Three electrons in a triple well, in one dimension

Three electrons (ħ = m = 1) move in the continuum on the whole line, in the potential v(x) = −4 exp(−(x + 3)²) − 5 exp(−x²) − 4 exp(−(x − 3)²). They have the softened Coulomb repulsion w(r) = 0.5/√(r² + 0.25). E is the lowest doublet, and E′ the lowest quartet.

Bounds, including those on v, orbital energies and Onsager's cost, are rounded outwards (lower ones down, upper ones up). Gaps and the percentage recovered come from the printed numbers.

Cutting the line at ±7 with Neumann conditions can only lower E, and v ≥ −0.001 outside. With one, two or three electrons out there, their repulsion dropped and the rest bounded as below, the energy is at least −6.534 − 0.001 = −6.535, −3.623 − 2 × 0.001 = −3.625 or −3 × 0.001 = −0.003. So a lower bound for |x| < 7 holds on the whole line, up to −6.535.

Inside the cuts, orbitals 1 to 7 have energies of at least −3.623, −2.789, −2.785, −1.426, −0.873, −0.646, 0.007. Dropping w gives E ≥ −2 × 3.623 − 2.789 = −10.035.

Onsager: w is positive definite, so the three electrons with countercharges 0.5, 1.5 and 0.5 at −3, 0 and 3 have energy ≥ 0, self-terms included. In place of their repulsion, v gains 0.5w(|x + 3|) + 1.5w(|x|) + 0.5w(|x − 3|), at a cost of ½(3 + 0.5² + 1.5² + 0.5²)w(0) + 1.5w(3) + 0.25w(6) ≤ 3.143. The new levels inside the cuts give E ≥ −2 × 2.265 − 2.097 − 3.143 = −9.770, recovering 25% of w's effect (about 1.06).

A preliminary trial state gives E ≤ −8.97. Bazley's inequality w ≥ P[P(w + c)⁻¹P]⁻¹P − c holds for any projection P and shift c > 0. If P keeps the orbital products with energy under the cutoff −8.97 + 3c, all others stay at or above −8.97, and a finite matrix gives the bound. Projected singly, the pairs in the orbitals (1,1,2), even or odd under exchange, would trade means for harmonic means:
pair | number | ⟨w⟩ | 1/⟨1/(w + 0.05)⟩ − 0.05
(1,1) even | 1 | 0.725 | 0.651
(1,2) odd | 1.5 | 0.177 − 0.001 ≈ 0.176 | 0.167
(1,2) even | 0.5 | 0.177 + 0.001 ≈ 0.178 | 0.168
First order is about −10.035 + 0.725 + 1.5 × 0.176 + 0.5 × 0.178 ≈ −8.957. The cutoff −8.82 keeps six doublets and gives −9.048. The best trial state's main configurations in the first eight orbitals have these uncertified weights.
orbitals | energy | in that matrix's lowest state | in the best trial state (hard-wall orbitals)
(1,1,2) | −2 × 3.623 − 2.789 = −10.035 | 0.9892 | 0.9696
(1,2,3) | −3.623 − 2.789 − 2.785 = −9.197 | 0.0108 | 0.0266
(1,1,4) | −2 × 3.623 − 1.426 = −8.672 | left out | 0.0013
(2,4,4) | −2.789 − 2 × 1.426 = −5.641 | left out | 0.0005
(1,1,6) | −2 × 3.623 − 0.646 = −7.892 | left out | 0.0004
(1,2,7) | −3.623 − 2.789 + 0.007 = −6.405 | left out | 0.0004
(1,2,5) | −3.623 − 2.789 − 0.873 = −7.285 | left out | 0.0004
all others | – | under 0.0005 | 0.0008

Rayleigh–Ritz with walls at ±7 gives upper bounds, and gaps are relative to w's effect, 1.06.
c | cutoff | Neumann states | lower | upper | gap | time
0.05 | −8.82 | 6 | −9.048 | −8.963 | 8.0% | 0.096 s
0.5 | −7.47 | 15 | −9.007 | −8.967 | 3.8% | 90 ms
1 | −5.97 | 53 | −8.990 | −8.969 | 2.0% | 0.11 s
2 | −2.97 | 224 | −8.9786 | −8.9742 | 0.42% | 0.17 s
3 | 0.03 | 592 | −8.9766 | −8.9748 | 0.17% | 0.42 s
At the fixed cutoff −2.97, c = 0.1 gives −8.9921, c = 1 gives −8.9813, c = 2 gives −8.9786 and c = 2.2 gives only the omitted states' −2.97 − 3 × 2.2 = −9.57. Altogether −8.9766 ≤ E ≤ −8.9748.

The same method encloses the other state.
state | bound without w (inside the cuts) | main orbitals and weight | lower | upper | minus E
lowest quartet | −9.197 | (1,2,3), over 99% | −8.7621476 | −8.7621387 | [0.2126524, 0.2144613]

Other repulsions give:
w | E | E′ − E
0.05/√(r² + 0.25) | [−9.92659, −9.92654] | [0.77442, 0.77448]
0.125/√(r² + 0.25) | [−9.76589, −9.76571] | [0.67884, 0.67903]
0.25/√(r² + 0.25) | [−9.49977, −9.49919] | [0.52083, 0.52142]
0.75/√(r² + 0.25) | [−8.56526, −8.56489] | [0.01794, 0.01833]